How much do the electrons of Es⁴¹⁺ repel?

The einsteinium ion Es⁴¹⁺ has 58 electrons and a fixed nucleus, with H = Σᵢ(−½∇ᵢ² − 99/rᵢ) + W (continuum, nonrelativistic, atomic units), where W sums 1/rᵢⱼ over 1653 pairs. Bound ⟨W⟩ and ⟨Σ1/rᵢ⟩ in an exact ground state, of energy E.

Bounds are rounded outwards (lower ones down, upper ones up). The gap and percentages come from the printed numbers.

The Hartree–Fock determinant [Kr] 4d¹⁰ 4f¹² ³H gives E ≤ −29648. So for any number t, a lower bound L on H + tW gives, in the ground state, t⟨W⟩ ≥ L − E ≥ L + 29648. Smearing the 58 electrons to Gaussians of width s lowers their repulsion, and their difference from a screening charge (charges q shaped like exp(−r²/a²)) has a positive Coulomb energy. Dropping that square gives Onsager's inequality W ≥ Σᵢu(rᵢ) − D, with u(r) = maxₛ[Σq erf(r/√(a² + s²))/r − 1/(√(2π)s)] and D = ΣΣqq′/√(π(a² + a′²)). That leaves independent electrons, whose lowest levels we add up. At t = 0, (q, a) = (1.6, 0.014), (5.6, 0.041), (15.4, 0.1), (35.4, 0.26) gives D ≤ 7959.71 (the unrounded sum of self-energies near 72.9, 305, 946, 1923 and cross terms near 233, 275, 245, 900, 850, 2208). At a few radii, with one term for each Gaussian and the smeared electron's self-energy last, adding the terms as rounded:

r | best s | u(r) | screened charge 99 − ru
0.01 | 0.011 | 92 + 146 + 172 + 153 − 36 = 527 | 93.7
0.02 | 0.013 | 69 + 137 + 170 + 153 − 31 = 498 | 89.0
0.05 | 0.022 | 31.8 + 97.6 + 157.1 + 151.2 − 18.1 = 419.6 | 78.0
0.1 | 0.035 | 16.0 + 55.5 + 126.0 + 145.2 − 11.4 = 331.3 | 65.9
0.2 | 0.061 | 8.0 + 28.0 + 75.8 + 125.7 − 6.5 = 231.0 | 52.8
0.5 | 0.16 | 3.20 + 11.20 + 30.79 + 69.35 − 2.49 = 112.05 | 43.0

Lower bounds on the filled levels of −½∇² − 99/r + u are 1s² −4388.87, 2s² −824.74, 2p⁶ −803.90, 3s² −255.54, 3p⁶ −244.79, 3d¹⁰ −224.16, 4s² −104.98, 4p⁶ −99.78, 4d¹⁰ −89.95, 4f¹² −76.45, so E ≥ −22097.58 − 7959.71 ≥ −30058. That gap, 410 or 1.4% of the upper bound's size, gets divided by t, so t can't be small, while a large t distorts the atom.

The ground state's kinetic energy is |E| (virial theorem), so rescaling it gives the sharper 2|E| − t⟨W⟩ ≤ 2√(|E||L|). As |E| − √(|E||L|) grows with |E| here, 29648 may stand for |E|. The table shows both versions.

t | L | ⟨W⟩, plain | ⟨W⟩, rescaled
−1 | −38592 | ≤ 8944 | ≤ 8356
−0.95 | −38113 | ≤ 8911 | ≤ 8352
−0.7 | −35799 | ≤ 8788 | ≤ 8374
−0.5 | −34045 | ≤ 8794 | ≤ 8491
−0.3 | −32381 | ≤ 9110 | ≤ 8910
−0.15 | −31193 | ≤ 10300 | ≤ 10170
0.1 | −29331 | ≥ 3170 | ≥ 3178
0.2 | −28629 | ≥ 5095 | ≥ 5139
0.3 | −27952 | ≥ 5653 | ≥ 5736
0.5 | −26684 | ≥ 5928 | ≥ 6084
0.7 | −25558 | ≥ 5842 | ≥ 6059
1 | −24121 | ≥ 5527 | ≥ 5811

At t = −0.95, with u and D multiplied by 0.05, (q, a) = (1.7, 0.014), (6.4, 0.041), (15.7, 0.094), (34.5, 0.19) gives 0.05D ≤ 512.23 (the unrounded sum of self-energies near 4.12, 19.9, 52.3, 125 and cross terms near 14.2, 15.8, 17.4, 55.3, 64.1, 144) and, per electron, the lower bounds 1s² −4870.43, 2s² −1201.46, 2p⁶ −1200.19, 3s² −527.42, 3p⁶ −526.68, 3d¹⁰ −525.29, 4s² −294.33, 4p⁶ −293.90, 4d¹⁰ −293.11, 4f¹² −292.06, so H + tW ≥ −37600.62 − 512.23 ≥ −38113. Hence ⟨W⟩ ≤ 2(29648 − √(29648 × 38113))/(−0.95) ≤ 8352.

At t = 0.5, with u and D multiplied by 1.5, (q, a) = (1.9, 0.015), (6.5, 0.047), (17.3, 0.12), (31.6, 0.37) gives 1.5D ≤ 9735.39 (the unrounded sum of self-energies near 144, 538, 1492, 1615 and cross terms near 424, 460, 274, 1477, 932, 2379) and, per electron, the lower bounds 1s² −4208.37, 2s² −691.16, 2p⁶ −662.53, 3s² −163.64, 3p⁶ −150.12, 3d¹⁰ −124.09, 4s² −41.16, 4p⁶ −35.63, 4d¹⁰ −25.49, 5s² −14.03, 4f¹⁰ −12.60, so H + tW ≥ −16948.20 − 9735.39 ≥ −26684. Hence ⟨W⟩ ≥ 2(29648 − √(29648 × 26684))/0.5 ≥ 6084.

So 6084 ≤ ⟨W⟩ ≤ 8352, around the determinant's 7693. The width is 29% of that value and 5.5 times the energy gap, and rescaling removed 21% of the plain interval. The virial theorem also gives 99⟨Σ1/rᵢ⟩ = ⟨W⟩ + 2|E|, so ⟨Σ1/rᵢ⟩ is between (6084 + 59296)/99 ≥ 660 and (8352 + 60116)/99 ≤ 692. The determinant has 2 × 98.4 + 2 × 23.4 + 6 × 23.5 + 2 × 9.3 + 6 × 9.3 + 10 × 9.2 + 2 × 4.4 + 6 × 4.3 + 10 × 4.2 + 12 × 4.0 ≈ 676, subshell by subshell. The ratio of repulsion to nuclear attraction, ⟨W⟩/(⟨W⟩ + 2|E|), lies between 0.091 and 0.124.